50 particles with the Gaussian core exp(−4r²) in a periodic 2D cell

50 identical classical particles lie in a periodic cell of area 50, which is a 60° rhombus. They and their images interact by v(r) = exp(−4r²). Enclose e₀, the least value of the energy per particle e.

Bounds, including those on the frustration, are rounded outwards (lower ones down, upper ones up). Gaps come from the printed bounds.

The edges are 7.598, 7.598, and the wave exp(2πik·x) with indices (n₁ n₂) has k² = q/43.301, where q = n₁² + n₂² − n₁n₂. Take Ewald's split v = s + w with s = v and w = 0, as this Gaussian is narrow, and let a hat denote the Fourier transform. Then e = b + ½ Σ s(r) + ½ Σ m ŵ(k). The first sum is over a particle's partners and images, averaged over particles, and the second over k ≠ 0, with m = |Σ exp(2πik·x)|²/2500. The constant is b = [ŵ(0) − w(0)]/2 = 0. Both sums are nonnegative, so e₀ ≥ 0.

A Bravais lattice fits if its reciprocal basis has integer indices with determinant ±50. The best found are:
basis | q | first three r (partners) | ½ Σ s | e, at most
(1 7) (8 6) | 43, 52 | 0.997 (2), 1.096 (2), 1.147 (2) | 0.0322062 | 0.032207
(7 5) (3 −5) | 39, 49 | 0.949 (2), 1.064 (2), 1.325 (2) | 0.039061 | 0.03907
(3 7) (8 2) | 37, 52 | 0.924 (2), 1.096 (2), 1.316 (2) | 0.04204 | 0.0421
(1 6) (9 4) | 31, 61 | 0.846 (2), 1.187 (2), 1.393 (2) | 0.0612 | 0.0612
The best of 304 numerical descents is lower by 0.000902. A particle's nearest partners average 0.12 at 0.93, 0.24 at 0.97, 0.24 at 1.01–1.02, 4.68 at 1.03–1.12, 0.24 at 1.13–1.14 and 0.24 at 1.17, and its verified energy gives e₀ ≤ 0.031305.

Following Delsarte and Yudin, move a function g(x) = Σ g_k cos(2πk·x)/50 from the first sum to the second. Both stay nonnegative if g lies below s summed over images and g_k ≥ −ŵ(k), and the bound rises by [g₀ − g(0)]/2. Linear programs find g, and Taylor bounds on boxes prove the inequality. Gaps are relative to the 0.0313 between b and the upper bound. The relaxed (dual) optimum can give an unused wave an impossible m ≤ −0.002, and the first with k² < 5.5 is named.
q up to | waves | lower bound | gap | violated | seconds
13 | 54 | 0.0055 | 82% | m(4 4) = −0.37 | 0.2
28 | 108 | 0.02289 | 27% | m(6 5) = −0.29 | 0.2
48 | 168 | 0.02893 | 7.6% | m(7 7) = −0.064 | 0.3
97 | 360 | 0.02936 | 6.2% | m(10 10) = −0.022 | 0.6
144 | 516 | 0.02965 | 5.3% | m(14 8) = −0.0058 | 0.8
217 | 792 | 0.029653 | 5.3% | m(17 10) = −0.0067 | 0.7
So 0.029653 ≤ e₀ ≤ 0.031305.

Some waves of the best certificate, with m averaged over those related by symmetry (uncertified; 0 means zero within the solvers' tolerance):
indices | number | q | k | g_k | m, relaxed | m, trial
(1 1) | 6 | 1 | 0.152 | 0.256 | 0 | 2×10⁻⁶
(2 1) | 6 | 3 | 0.263 | 0.218 | 0 | 2×10⁻⁵
(2 2) | 6 | 4 | 0.304 | 0.200 | 0 | 6×10⁻⁶
(5 5) | 6 | 25 | 0.760 | 0.0234 | 0 | 9×10⁻⁶
(6 3) | 6 | 27 | 0.790 | 0.0180 | 0 | 4×10⁻⁵
(6 4) | 12 | 28 | 0.804 | 0.0157 | 0 | 0.0002
(6 5) | 12 | 31 | 0.846 | 0.0101 | 0 | 0.0002
(6 6) | 6 | 36 | 0.912 | 0.00423 | 0 | 0.0025
(7 4) | 12 | 37 | 0.924 | 0.00352 | 0 | 0.0010
(7 5) | 12 | 39 | 0.949 | 0.0022 | 0 | 0.0034
(7 6) | 12 | 43 | 0.997 | 0.00075 | 0 | 0.010
(8 4) | 6 | 48 | 1.053 | 0 | 0.0053 | 0.010
(7 7) | 6 | 49 | 1.064 | 0 | 0.29 | 0.012
(8 5) | 12 | 49 | 1.064 | 0 | 0.17 | 0.40
(8 6) | 12 | 52 | 1.096 | 0 | 0.18 | 0.012
(8 7) | 12 | 57 | 1.147 | 0.00022 | 0 | 0.0067
(9 5) | 12 | 61 | 1.187 | 0.00053 | 0 | 0.016
(9 6) | 12 | 63 | 1.206 | 0.00065 | 0 | 0.017
(8 8) | 6 | 64 | 1.216 | 0.00075 | 0 | 0.0044
(9 7) | 12 | 67 | 1.244 | 0.00091 | 0 | 0.0059
Over all waves, and from unrounded values, the trial's ½ Σ (ŵ + g_k) m is 41% of the gap, with 4% from (9 6), and its pairs' s − g is the rest.

The infinite triangular crystal has e = 0.029597. This cell provably frustrates it, by between 5.6×10⁻⁵ and 0.0018 per particle.